Order of two Bloch levels at Γ in an orthorhombic lattice with space group Pca2₁

A particle in the infinite continuum has H = −∇² + V, with

V = 0.3 C₁ + 0.5 C₂ − 0.5 C₃ − 0.3 C₄
C₁ = cos y
C₂ = sin x sin y
C₃ = cos x sin y cos z
C₄ = cos x sin 2y sin z

The coordinates are the phases bᵢ·r of the cell's reciprocal basis, so ∇² = ∂x² + 0.75∂y² + 1.25∂z², with energies in units of ħ²b₁²/2m. Reciprocal vectors G = (h, j, l) have integer entries, and |G|² = h² + 0.75j² + 1.25l².

At Bloch vector k = (0, 0, 0), sector A is even under (x, y, z) → (−x + π, y, z + π), and odd under (x + π, −y, z). Sector B is even under (−x + π, y, z + π) and (x + π, −y, z). Bound their lowest levels, E_A and E_B, and Δ = E_B − E_A.

Bounds are rounded outwards (lower ones down, upper ones up). Percentages and bounds on Δ come from the printed numbers.

Term by term V ≥ −(0.3×1 + 0.5×1 + 0.5×1 + 0.3×1) = −1.6, and subdividing the cell proves V ≥ v = −0.817.

Sector A has symmetrized waves of kinetic energy 0.75, 1, 1.75, …, of which twelve are needed.

function | kinetic energy t | mean square
f₁ = sin y | 0.75 | 1/2
f₂ = sin x | 1 | 1/2
f₃ = sin x cos y | 1.75 | 1/4
f₄ = cos x cos z | 2.25 | 1/4
f₅ = cos x cos y sin z | 3 | 1/8
f₆ = sin 2y | 3 | 1/2
f₇ = sin x cos 2y | 4 | 1/4
f₈ = cos 2x sin y | 4.75 | 1/4
f₉ = cos x cos 2y cos z | 5.25 | 1/8
f₁₀ = sin 2x sin y cos z | 6 | 1/8
f₁₁ = sin 2x sin 2y sin z | 8.25 | 1/8
f₁₂ = cos x cos 3y sin z | 9 | 1/8

C₁f₁ = (1/2) f₆
C₂f₁ = (1/2) f₂ − (1/2) f₇
C₃f₁ = (1/2) f₄ − (1/2) f₉
C₄f₁ = (1/2) f₅ − (1/2) f₁₂
Vf₁ = 0.25 f₂ − 0.25 f₄ − 0.15 f₅ + 0.15 f₆ − 0.25 f₇ + 0.25 f₉ + 0.15 f₁₂
C₁f₂ = f₃
C₂f₂ = (1/2) f₁ − (1/2) f₈
C₃f₂ = (1/2) f₁₀
C₄f₂ = (1/2) f₁₁
Vf₂ = 0.25 f₁ + 0.3 f₃ − 0.25 f₈ − 0.25 f₁₀ − 0.15 f₁₁

So f₁ has energy θ = 0.75, and squared couplings (after normalization) w₂ = 0.25² = 0.0625, w₄ = 0.25²/2 = 0.03125, w₅ = 0.15²/4 = 0.005625, w₆ = 0.15² = 0.0225, w₇ = 0.25²/2 = 0.03125, w₉ = 0.25²/4 = 0.015625 and w₁₂ = 0.15²/4 = 0.005625. Orthogonal to f₁ and f₂, H ≥ t + v ≥ 1.75 − 0.817 = 0.933. So E = 0.512 is a lower bound if the Schur complement of H − E on f₁ and f₂ is nonnegative. Each other function lowers that by at most the product of its couplings over t + v − E, which leaves 1/2 × [[a, b], [b, c]], with
a = 0.238 − 0.03125/0.921 − 0.028125/1.671 − 0.03125/2.671 − 0.015625/3.921 − 0.005625/7.671 ≥ 0.1708
c = 0.488 − 0.045/0.421 − 0.03125/3.421 − 0.015625/4.671 − 0.005625/6.921 ≥ 0.3678
b = 0.25
As a > 0 and ac ≥ b², E_A ≥ 0.512. From above, f₁ + u f₂ has energy (0.75 + 0.5 u + u²)/(1 + u²), and u = −0.62 gives E_A ≤ 0.596.

Sector B starts at t = 0, 0.75, 1.75, …, of which ten are needed.

function | t | mean square
g₁ = 1 | 0 | 1
g₂ = cos y | 0.75 | 1/2
g₃ = sin x sin y | 1.75 | 1/4
g₄ = cos x sin y sin z | 3 | 1/8
g₅ = cos x sin y cos z | 3 | 1/8
g₆ = cos 2y | 3 | 1/2
g₇ = sin x sin 2y | 4 | 1/4
g₈ = cos x sin 2y sin z | 5.25 | 1/8
g₉ = cos x sin 2y cos z | 5.25 | 1/8
g₁₀ = cos x sin 3y sin z | 9 | 1/8

C₁g₁ = g₂
C₂g₁ = g₃
C₃g₁ = g₅
C₄g₁ = g₈
Vg₁ = 0.3 g₂ + 0.5 g₃ − 0.5 g₅ − 0.3 g₈
C₁g₂ = (1/2) g₁ + (1/2) g₆
C₂g₂ = (1/2) g₇
C₃g₂ = (1/2) g₉
C₄g₂ = (1/2) g₄ + (1/2) g₁₀
Vg₂ = 0.15 g₁ − 0.15 g₄ + 0.15 g₆ + 0.25 g₇ − 0.25 g₉ − 0.15 g₁₀

Here θ = 0, and w₂ = 0.3²/2 = 0.045, w₃ = 0.5²/4 = 0.0625, w₅ = 0.5²/8 = 0.03125 and w₈ = 0.3²/8 = 0.01125. Keeping g₁ and g₂, with E = −0.128 below 1.75 − 0.817:
a = 0.128 − 0.0625/1.061 − 0.03125/2.311 − 0.01125/4.561 ≥ 0.0531
c = 0.439 − 0.0140625/2.311 − 0.015625/3.311 − 0.0078125/4.561 − 0.0028125/8.311 ≥ 0.4261
b = 0.15
As a > 0 and ac ≥ b², E_B ≥ −0.128. From above, g₁ + u g₂ has energy (0.3 u + 0.375 u²)/(1 + 0.5 u²), and u = −0.37 gives E_B ≤ −0.055.

So far −0.724 ≤ Δ ≤ −0.567, which already puts B lower. Now let P project on a sector's n functions of least kinetic energy, listed above or not. Ritz's upper bound ignores the rest. Schur's lower bound keeps the couplings to them, but lowers V to −0.817 among them. Aronszajn's lowers W = V + 0.817 ≥ 0 to WP(PWP)⁻¹PW, and also bounds the second level, which Temple's inequality needs.

sector | n | Ritz (upper) | Schur | Aronszajn | Temple | (upper − best lower)/splitting | time
A | 1 | 0.75 | 0.08 | 0.15 | −7.33 | 92% | 5 ms
A | 3 | 0.585 | 0.530 | 0.535 | 0.389 | 7.7% | 4 ms
A | 8 | 0.561 | 0.547 | 0.547 | 0.467 | 2.2% | 4 ms
A | 18 | 0.55045 | 0.54953 | 0.54954 | 0.53780 | 0.14% | 6 ms
A | 40 | 0.549625 | 0.549606 | 0.549606 | 0.549234 | 0.0029% | 10 ms
A | 90 | 0.54960747 | 0.54960729 | 0.54960729 | 0.54960103 | 2.8×10⁻⁵% | 23 ms
B | 1 | 0.00 | −0.28 | −0.24 | −1.07 | 37% | 4 ms
B | 3 | −0.087 | −0.105 | −0.105 | −0.142 | 2.8% | 4 ms
B | 8 | −0.0981 | −0.1012 | −0.1011 | −0.1140 | 0.46% | 5 ms
B | 19 | −0.10058 | −0.10073 | −0.10073 | −0.10189 | 0.023% | 6 ms
B | 42 | −0.100703 | −0.100715 | −0.100714 | −0.100847 | 0.0017% | 10 ms

Hence −0.65032147 ≤ Δ ≤ −0.65031029, and B is lower. Among all the levels at this k (uncertified), E_A is band 2 and E_B is band 1.

First-order perturbation theory gives Δ = −0.75. Second order gives 0.75 − 0.0625/0.25 − 0.03125/1.5 − 0.028125/2.25 − 0.03125/3.25 − 0.015625/4.5 − 0.005625/8.25 ≈ 0.4529 for A, which is provably too low, by about 15% of |Δ|. For B it gives 0 − 0.045/0.75 − 0.0625/1.75 − 0.03125/3 − 0.01125/5.25 ≈ −0.1083, which is provably too low, by about 1.2% of |Δ|.

Against E_B ≈ −0.100713 (from a more precise calculation), at n = 8 the Ritz value, −0.098188, is 0.002525 too high and the Schur bound, −0.101132, is 0.000419 too low. The omitted part of the state has mean kinetic energy 5.4 and mean potential −0.07 (uncertified), where the bound assumes −0.817. Giving every omitted function the least of their kinetic energies, 4.75, makes the Schur bound −0.101598, which multiplies its error by 2.1. Using the floor −1.6 instead makes the Schur bound −0.101736, which multiplies its error by 2.4.